The third heavy-hole miniband of a Ge/SiGe superlattice with ten layers in 22.6 nm

At zero in-plane momentum, a heavy hole's envelope u(z) has H = −(d/dz) p (d/dz) + V, with p = (38.1/m) meV nm² for a relative mass m. These model layers repeat without end:

layer | material | d (nm) | V (meV) | m
1 | Si0.3Ge0.7 | 1.5 | 210 | 0.22
2 | Ge | 2.5 | 0 | 0.2
3 | Si0.3Ge0.7 | 0.8 | 210 | 0.22
4 | Ge | 4 | 0 | 0.2
5 | Si0.3Ge0.7 | 0.8 | 210 | 0.22
6 | Ge | 2.5 | 0 | 0.2
7 | Si0.3Ge0.7 | 2 | 210 | 0.22
8 | Ge | 4 | 0 | 0.2
9 | Si0.3Ge0.7 | 1.5 | 210 | 0.22
10 | Ge | 3 | 0 | 0.2

Enclose miniband 3 for all Bloch vectors, in meV.

All bounds are rounded outwards (lower ones down, upper ones up). Widths, gaps and percentages come from the printed bounds.

A free (Neumann) cut lets u jump, so it can only lower the levels. A hard (Dirichlet) one forces u = 0, and can only raise them. Neither leaves any dependence on the Bloch vector. Cutting all ten interfaces leaves boxes with levels V + p(jπ/d)², from j = 0 if free and j = 1 if hard. Here p ≈ 173.2, 190.5, 173.2, 190.5, 173.2, 190.5, 173.2, 190.5, 173.2, 190.5 and pπ²/d² ≈ 760, 301, 2671, 118, 2671, 301, 427, 118, 760, 209. Rounded outwards, the free levels start 0, 0, 0, 0 and the hard ones 118, 118, 209, 301.

Cutting through the middles of layers 1, 3, 5, 7 and 9 leaves five wells.

between layers | lowest free levels ≥ | lowest hard levels ≤
1 and 3 | 53.2 | 145.8
3 and 5 | 27.6, 142.5 | 80.8, 323.4
5 and 7 | 56.9 | 135.7
7 and 9 | 40.9, 156.8 | 62.6, 248.6
9 and 1 | 52.8, 209.4 | 99.1, 394.6

Sorted, these put miniband 3 in [52.8, 99.1] and miniband 4 above 53.2, which doesn't separate them.

Each level is certified by a count. A layer's solution with end values u and w gives ⟨H − E⟩ = a(u² + w²) − 2buw, where q = √(|E − V|/p), a = pq cot qd and b = pq/sin qd (hyperbolic if E < V). Adding these forms gives an exact Schur complement, a cyclic matrix in which neighbouring interfaces couple by −b (the last by +b if u is antiperiodic). So the levels below E number Σ ⌊qd/π⌋, over layers with E > V, plus that matrix's negative pivots (Wittrick–Williams).

By Floquet theory the bottom of miniband 3 is the third periodic level. At E = 67, with p and q unrounded in the later columns:

layer | E − V | q | qd | a | b
1 | −143 | 0.9087 | 1.363 | 179.42 | 86.18
2 | 67 | 0.5930 | 1.483 | 9.99 | 113.42
3 | −143 | 0.9087 | 0.727 | 253.33 | 198.52
4 | 67 | 0.5930 | 2.372 | −116.65 | 162.39
5 | −143 | 0.9087 | 0.727 | 253.33 | 198.52
6 | 67 | 0.5930 | 1.483 | 9.99 | 113.42
7 | −143 | 0.9087 | 1.817 | 165.90 | 52.52
8 | 67 | 0.5930 | 2.372 | −116.65 | 162.39
9 | −143 | 0.9087 | 1.363 | 179.42 | 86.18
10 | 67 | 0.5930 | 1.779 | −23.88 | 115.47

From the interface before layer 1, the diagonal is 155.54, 189.41, 263.32, 136.68, 136.68, 263.32, 175.89, 49.25, 62.77, 155.54 and the corner entry −115.47. These rounded entries have pivots 156, 142, 173, −91.8, 424, 170, 100, 21.8, −1148, 1.5, of the same signs as the exact ones, so the count is 0 + 2 = 2 and the bottom is above 67.

The top of miniband 3 is the third antiperiodic level. At E = 69.7:

layer | E − V | q | qd | a | b
1 | −140.3 | 0.9001 | 1.350 | 178.33 | 86.63
2 | 69.7 | 0.6049 | 1.512 | 6.76 | 115.43
3 | −140.3 | 0.9001 | 0.720 | 252.66 | 198.84
4 | 69.7 | 0.6049 | 2.420 | −130.83 | 174.34
5 | −140.3 | 0.9001 | 0.720 | 252.66 | 198.84
6 | 69.7 | 0.6049 | 1.512 | 6.76 | 115.43
7 | −140.3 | 0.9001 | 1.800 | 164.63 | 52.97
8 | 69.7 | 0.6049 | 2.420 | −130.83 | 174.34
9 | −140.3 | 0.9001 | 1.350 | 178.33 | 86.63
10 | 69.7 | 0.6049 | 1.815 | −28.67 | 118.74

From the interface before layer 1, the diagonal is 149.66, 185.09, 259.42, 121.83, 121.83, 259.42, 171.39, 33.80, 47.50, 149.66 and the corner entry 118.74. These rounded entries have pivots 150, 135, 161, −124, 366, 152, 83.5, 0.18, −165548, −0.70, of the same signs as the exact ones, so the count is 0 + 3 = 3 and the top is below 69.7.

Bisecting on the same count gives the levels for each choice of cut:

cut at | bottom ≥ | top ≤ | excess over the last row's width | time
every interface | 0 | 209 | 8001% | –
every barrier | 52.8 | 99.1 | 1695% | 0.7 s
middle of layer 1 only | 64.8 | 82.8 | 598% | 0.2 s on average
middle of layer 2 only | 64.26 | 74.08 | 281% | –
middle of layer 3 only | 58.0 | 71.1 | 408% | –
middle of layer 4 only | 48.2 | 80.3 | 1144% | –
middle of layer 5 only | 63.45 | 71.99 | 231% | –
middle of layer 6 only | 66.87 | 70.27 | 32% | –
middle of layer 7 only | 67.05 | 69.93 | 12% | –
middle of layer 8 only | 50.0 | 83.0 | 1179% | –
middle of layer 9 only | 58.5 | 72.2 | 431% | –
middle of layer 10 only | 63.0 | 79.5 | 540% | –
no cut | 67.09 | 69.67 | – | 0.1 s

The free cut in layer 3 loses about 9.1 at the bottom. Adding γu² just after it and subtracting γu² just before it changes nothing in the uncut crystal, but makes the bound 65.38 at γ = −74, 67.08 at γ = −150 and 61.09 at γ = −300 meV nm. These γ are chosen from the uncut crystal's edge state, as about half, once and twice its p(du/dz)/u ≈ −148 there.

With no cut, the bottom is also at most 67.10 and the top at least 69.66, so the width lies in [2.56, 2.58]. Miniband 2 ends in [48.17, 48.18], so the gap below lies in [18.91, 18.93]. Miniband 4 starts in [82.97, 82.98], so the gap above lies in [13.30, 13.32].